Testing second-order perturbation theory for a quadratic-plus-sextic potential in three dimensions

(a) A particle in three dimensions has H = −∇² + V with V = r⁶/12 + 4r² (ħ²/2m = 1). E₀ is its lowest energy with angular momentum ℓ = 2. Let C be the energy through second order in P = r⁶/12. First order is too high and the second-order term is negative, which suggests E₀ ≥ C. Prove or refute this.
(b) As in (a), with V = r⁶/8 + 4r² and P = r⁶/8.

Bounds are rounded outwards (lower ones down, upper ones up), and in the proof C is rounded towards E₀. Gaps and percentages come from the rounded numbers as printed.

(a) Writing ψ = r²Yf(r), with Y a spherical harmonic, makes f a radial function in 7 dimensions, with ∇²f = f″ + 6f′/r and weight r⁶.

Without P the state is φ = e^(−r²), at energy 14. Averaging over the normalized φ², ⟨rⁿ⁺²⟩/⟨rⁿ⟩ = (n + 7)/4, so ⟨r²⟩ = 7/4, ⟨r⁴⟩ = 63/16, ⟨r⁶⟩ = 693/64, ⟨r⁸⟩ = 9009/256, ⟨r¹⁰⟩ = 135135/1024 and ⟨r¹²⟩ = 2297295/4096. Then the first order is ⟨r⁶/12⟩ = 231/256. The correction gφ solves −∇²g + 4rg′ = 231/256 − r⁶/12, and matching powers gives g = −r⁶/288 − 11r⁴/768 − 33r²/512. The second order is
  ⟨g(P − 231/256)⟩ = ⟨−r¹²/3456 − 11r¹⁰/9216 − 11r⁸/2048 + 77r⁶/24576 + 847r⁴/65536 + 7623r²/131072⟩ = −85085/524288 − 165165/1048576 − 99099/524288 + 17787/524288 + 53361/1048576 + 53361/524288 = −84469/262144
so C = 14 + 231/256 − 84469/262144 < 14.581.

For real W(r), integrating ‖f′ + Wf‖² by parts gives H = A†A + U, with A = d/dr + W and U = V + div W − W², where div W = W′ + 6W/r (it is enough to treat f that vanish near r = 0). As A†A ≥ 0, E₀ ≥ inf U, and a number lies under U if the difference can be written with no negative term. With W = kr³ + br² + ar, U = (1/12 − k²)r⁶ − 2bkr⁵ − (2ak + b²)r⁴ − 2abr³ + (−a² + 9k + 4)r² + 8br + 7a, and inf U is largest near a = 2.22, b = −0.243 and k = 0.192. For W = 5r³/24 − 7r²/24 + 9r/4,
  div W = 15r²/8 − 7r/3 + 63/4 and W² = 25r⁶/576 − 35r⁵/288 + 589r⁴/576 − 21r³/16 + 81r²/16
  U = 23r⁶/576 + 35r⁵/288 − 589r⁴/576 + 21r³/16 + 13r²/16 − 7r/3 + 63/4
  U − 587/40 = (r − 1)²[(r − 5/3)²(23r²/576 + 289r/864 + 595/1728) + 5r/486 + 703/7776] + (5/576)(r − 9/5)² ≥ 0
so E₀ ≥ 587/40 = 14.675. That exceeds C, so the claim is true here.

Upper bound. The mean energy of any trial state is at least E₀. The state f = e^(−ar²/2) has ⟨rⁿ⁺²⟩/⟨rⁿ⟩ = (n + 7)/(2a), and kinetic energy 7a/2. So ⟨H⟩ = 7a/2 + 231/(32a³) + 14/a, which has a minimum near a = 2.28, and a = 7/3 gives E₀ ≤ 49/6 + 891/1568 + 6 = 69313/4704 < 14.735.

So 14.675 ≤ E₀ ≤ 14.735, a gap of 0.41% of the height above the bottom of the well. Numerically (uncertified) E₀ ≈ 14.7101. On the same scale the lower bound misses it by 0.24%, and the upper by 0.17%. C ≈ 14.5801 lies below the numerical E₀ by 0.88% of that scale.

(b) Without P the state is φ = e^(−r²), at energy 14. Averaging over the normalized φ², ⟨rⁿ⁺²⟩/⟨rⁿ⟩ = (n + 7)/4, so ⟨r²⟩ = 7/4, ⟨r⁴⟩ = 63/16, ⟨r⁶⟩ = 693/64, ⟨r⁸⟩ = 9009/256, ⟨r¹⁰⟩ = 135135/1024 and ⟨r¹²⟩ = 2297295/4096. Then the first order is ⟨r⁶/8⟩ = 693/512. The correction gφ solves −∇²g + 4rg′ = 693/512 − r⁶/8, and matching powers gives g = −r⁶/192 − 11r⁴/512 − 99r²/1024. The second order is
  ⟨g(P − 693/512)⟩ = ⟨−r¹²/1536 − 11r¹⁰/4096 − 99r⁸/8192 + 231r⁶/32768 + 7623r⁴/262144 + 68607r²/524288⟩ = −765765/2097152 − 1486485/4194304 − 891891/2097152 + 160083/2097152 + 480249/4194304 + 480249/2097152 = −760221/1048576
so C = 14 + 693/512 − 760221/1048576 < 14.629.

With W = br³ + ar, U = (1/8 − b²)r⁶ − 2abr⁴ + (−a² + 9b + 4)r² + 7a, and inf U is largest near a = 2.12 and b = 0.104. For W = 3r³/32 + 17r/8,
  div W = 27r²/32 + 119/8 and W² = 9r⁶/1024 + 51r⁴/128 + 289r²/64
  U = 119r⁶/1024 − 51r⁴/128 + 21r²/64 + 119/8
  U − 74/5 = 119r⁶/1024 − 51r⁴/128 + 21r²/64 + 3/40 = (119/1024)r²(r² − 2)² + (17/256)(r² − 35/34)² + 403/87040 ≥ 0
so E₀ ≥ 74/5 = 14.8. That exceeds C, so the claim is true here.

Upper bound. The state f = e^(−ar²/2) has ⟨rⁿ⁺²⟩/⟨rⁿ⟩ = (n + 7)/(2a), and kinetic energy 7a/2. So ⟨H⟩ = 7a/2 + 693/(64a³) + 14/a, which has a minimum near a = 2.38, and a = 7/3 gives E₀ ≤ 49/6 + 2673/3136 + 6 = 141299/9408 < 15.020.

A more flexible state does better. Take f = (1 + 2r²/3)φ with φ = e^(−3r²/2), so that f′/φ = −2r³ − 5r/3. Averaging over the normalized φ², ⟨rⁿ⁺²⟩/⟨rⁿ⟩ = (n + 7)/6, so ⟨r²⟩ = 7/6, ⟨r⁴⟩ = 7/4, ⟨r⁶⟩ = 77/24, ⟨r⁸⟩ = 1001/144 and ⟨r¹⁰⟩ = 5005/288. Then
  norm = ⟨4r⁴/9 + 4r²/3 + 1⟩ = 7/9 + 14/9 + 1 = 10/3
  kinetic = ⟨4r⁶ + 20r⁴/3 + 25r²/9⟩ = 77/6 + 35/3 + 175/54 = 749/27
  potential = ⟨r¹⁰/18 + r⁸/6 + 137r⁶/72 + 16r⁴/3 + 4r²⟩ = 5005/5184 + 1001/864 + 10549/1728 + 28/3 + 14/3 = 57617/2592
and E₀ ≤ (749/27 + 57617/2592)/(10/3) = 129521/8640 < 14.991.

So 14.800 ≤ E₀ ≤ 14.991, a gap of 1.3% of the height above the bottom of the well. Numerically (uncertified) E₀ ≈ 14.9844. On the same scale the lower bound misses it by 1.2%, and the upper bounds 15.020 and 14.991 by 0.24% and 0.044%. C ≈ 14.6285 lies below the numerical E₀ by 2.4% of that scale.